Josephson-coupled rotors on a graph of six sites and six bonds

Each site has an angle θᵢ of period 2π, with Lᵢ = −i∂/∂θᵢ and θᵢⱼ = θᵢ − θⱼ. Enclose the lowest eigenvalue E₀ of
  (a) H = 2L₁² + 3L₂² + 2L₃² + 2L₄² + 3L₅² + 2L₆² − 60 cos θ₁₂ − 20 cos θ₂₃ − 60 cos θ₂₄ − 16 cos θ₃₅ − 16 cos θ₄₅ − 20 cos θ₄₆
  (b) H = 2L₁² + L₂² + L₃² + L₄² + L₅² + 2L₆² − 16 cos θ₁₂ − 60 cos θ₂₃ − 8 cos θ₂₄ − 8 cos θ₃₅ − 60 cos θ₄₅ − 16 cos θ₄₆
  (c) H = 3L₁² + 2L₂² + L₃² + 2L₄² + L₅² + 3L₆² − 30 cos θ₁₂ − 12 cos θ₂₃ − 12 cos θ₂₄ − 6 cos θ₃₅ − 12 cos θ₄₅ − 30 cos θ₄₆
  (d) H = L₁² + L₂² + 3L₃² + L₄² + 3L₅² + L₆² − 60 cos θ₁₂ − 60 cos θ₂₃ − 60 cos θ₂₄ − 20 cos θ₃₅ − 60 cos θ₄₅ − 60 cos θ₄₆

Bounds are rounded outwards (lower ones down, upper ones up). Percentages come from the rounded numbers as printed.

(a) For positive ψ, the least value of Hψ/ψ is a lower bound (Barta). Take ln ψ = 2 cos θ₁₂ + (1/2) cos θ₂₃ + (3/2) cos θ₂₄ + cos θ₃₅ + (1/2) cos θ₄₅ + cos θ₄₆. With aᵢⱼ for its coefficients and sᵢ = Σⱼ aᵢⱼ, Lᵢ²ψ/ψ = Σⱼ aᵢⱼ cos θᵢⱼ − (Σⱼ aᵢⱼ sin θᵢⱼ)², and by Cauchy–Schwarz the square is at most sᵢΣⱼ aᵢⱼ sin²θᵢⱼ. The sites have s = 2, 4, 3/2, 3, 3/2, 1. For H = Σ CᵢLᵢ² − Σ Jᵢⱼ cos θᵢⱼ, a bond with cosine c then contributes at least −aᵢⱼ(Cᵢsᵢ + Cⱼsⱼ)(1 − c²) − [Jᵢⱼ − aᵢⱼ(Cᵢ + Cⱼ)]c:
  1–2: −32(1 − c²) − 50c ≥ −1649/32, at c = 25/32
  2–3: −(15/2)(1 − c²) − (35/2)c ≥ −35/2, at c = 1
  2–4: −27(1 − c²) − (105/2)c ≥ −2521/48, at c = 35/36
  3–5: −(15/2)(1 − c²) − 11c ≥ −173/15, at c = 11/15
  4–5: −(21/4)(1 − c²) − (27/2)c ≥ −27/2, at c = 1
  4–6: −8(1 − c²) − 16c ≥ −16, at c = 1
Adding the minima, E₀ ≥ −162.5855.

For an upper bound, take cos⁸(θ₁₂/2) cos⁶(θ₂₃/2) cos¹⁰(θ₂₄/2) cos⁶(θ₃₅/2) cos⁶(θ₄₆/2). These bonds form a tree, so their angles are independent. A power n has ⟨cos θ⟩ = n/(n + 1), and adds n²/(8n − 4) to ⟨L²⟩ at each end. A bond outside the tree has the product of these means along its path, as the sines average to 0. So ⟨H⟩ = 5·(16/15) + 5·(9/11) + 5·(25/19) + 5·(9/11) + 4·(9/11) − 60·(8/9) − 20·(6/7) − 60·(10/11) − 16·(6/7) − 16·(10/11)·(6/7)·(6/7) − 20·(6/7) ≤ −143.1984.

Hence −162.5855 ≤ E₀ ≤ −143.1984, a gap of 40% of the trial energy's height above the classical minimum (192 − 143.1984 = 48.8016).

(b) Take ln ψ = cos θ₁₂ + (7/2) cos θ₂₃ + (1/2) cos θ₂₄ + (1/2) cos θ₃₅ + (7/2) cos θ₄₅ + cos θ₄₆. The sites have s = 1, 5, 4, 5, 4, 1. The bonds give
  1–2, 4–6: −7(1 − c²) − 13c ≥ −365/28, at c = 13/14
  2–3, 4–5: −(63/2)(1 − c²) − 53c ≥ −3389/63, at c = 53/63
  2–4: −5(1 − c²) − 7c ≥ −149/20, at c = 7/10
  3–5: −4(1 − c²) − 7c ≥ −113/16, at c = 7/8
Adding the minima, E₀ ≥ −148.1713.

For an upper bound, take cos⁶(θ₁₂/2) cos¹⁶(θ₂₃/2) cos⁶(θ₂₄/2) cos¹⁶(θ₄₅/2) cos⁶(θ₄₆/2). So ⟨H⟩ = 3·(9/11) + 2·(64/31) + 2·(9/11) + 2·(64/31) + 3·(9/11) − 16·(6/7) − 60·(16/17) − 8·(6/7) − 8·(16/17)·(6/7)·(16/17) − 60·(16/17) − 16·(6/7) ≤ −138.4975.

Hence −148.1713 ≤ E₀ ≤ −138.4975, a gap of 33% of the trial energy's height above the classical minimum (168 − 138.4975 = 29.5025).

(c) Take ln ψ = (3/2) cos θ₁₂ + (1/2) cos θ₂₃ + (1/2) cos θ₂₄ + cos θ₃₅ + (1/2) cos θ₄₅ + (3/2) cos θ₄₆. The sites have s = 3/2, 5/2, 3/2, 5/2, 3/2, 3/2. The bonds give
  1–2, 4–6: −(57/4)(1 − c²) − (45/2)c ≥ −879/38, at c = 15/19
  2–3, 4–5: −(13/4)(1 − c²) − (21/2)c ≥ −21/2, at c = 1
  2–4: −5(1 − c²) − 10c ≥ −10, at c = 1
  3–5: −3(1 − c²) − 4c ≥ −13/3, at c = 2/3
Adding the minima, E₀ ≥ −4651/57 ≥ −81.5965.

For an upper bound, take cos⁶(θ₁₂/2) cos⁶(θ₂₃/2) cos⁴(θ₂₄/2) cos⁶(θ₄₅/2) cos⁶(θ₄₆/2). So ⟨H⟩ = 5·(9/11) + 3·(9/11) + 4·(4/7) + 3·(9/11) + 5·(9/11) − 30·(6/7) − 12·(6/7) − 12·(4/5) − 6·(6/7)·(4/5)·(6/7) − 12·(6/7) − 30·(6/7) ≤ −69.7499.

Hence −81.5965 ≤ E₀ ≤ −69.7499, a gap of 37% of the trial energy's height above the classical minimum (102 − 69.7499 = 32.2501).

(d) Take ln ψ = 3 cos θ₁₂ + 2 cos θ₂₃ + 2 cos θ₂₄ + (1/2) cos θ₃₅ + 2 cos θ₄₅ + 3 cos θ₄₆. The sites have s = 3, 7, 5/2, 7, 5/2, 3. The bonds give
  1–2, 4–6: −30(1 − c²) − 54c ≥ −543/10, at c = 9/10
  2–3, 4–5: −29(1 − c²) − 52c ≥ −1517/29, at c = 26/29
  2–4: −28(1 − c²) − 56c ≥ −56, at c = 1
  3–5: −(15/2)(1 − c²) − 17c ≥ −17, at c = 1
Adding the minima, E₀ ≥ −286.2207.

For an upper bound, take cos¹⁴(θ₁₂/2) cos¹²(θ₂₃/2) cos¹⁶(θ₂₄/2) cos¹²(θ₄₅/2) cos¹⁴(θ₄₆/2). So ⟨H⟩ = 2·(49/27) + 4·(36/23) + 2·(64/31) + 4·(36/23) + 2·(49/27) − 60·(14/15) − 60·(12/13) − 60·(16/17) − 20·(12/13)·(16/17)·(12/13) − 60·(12/13) − 60·(14/15) ≤ −271.3687.

Hence −286.2207 ≤ E₀ ≤ −271.3687, a gap of 31% of the trial energy's height above the classical minimum (320 − 271.3687 = 48.6313).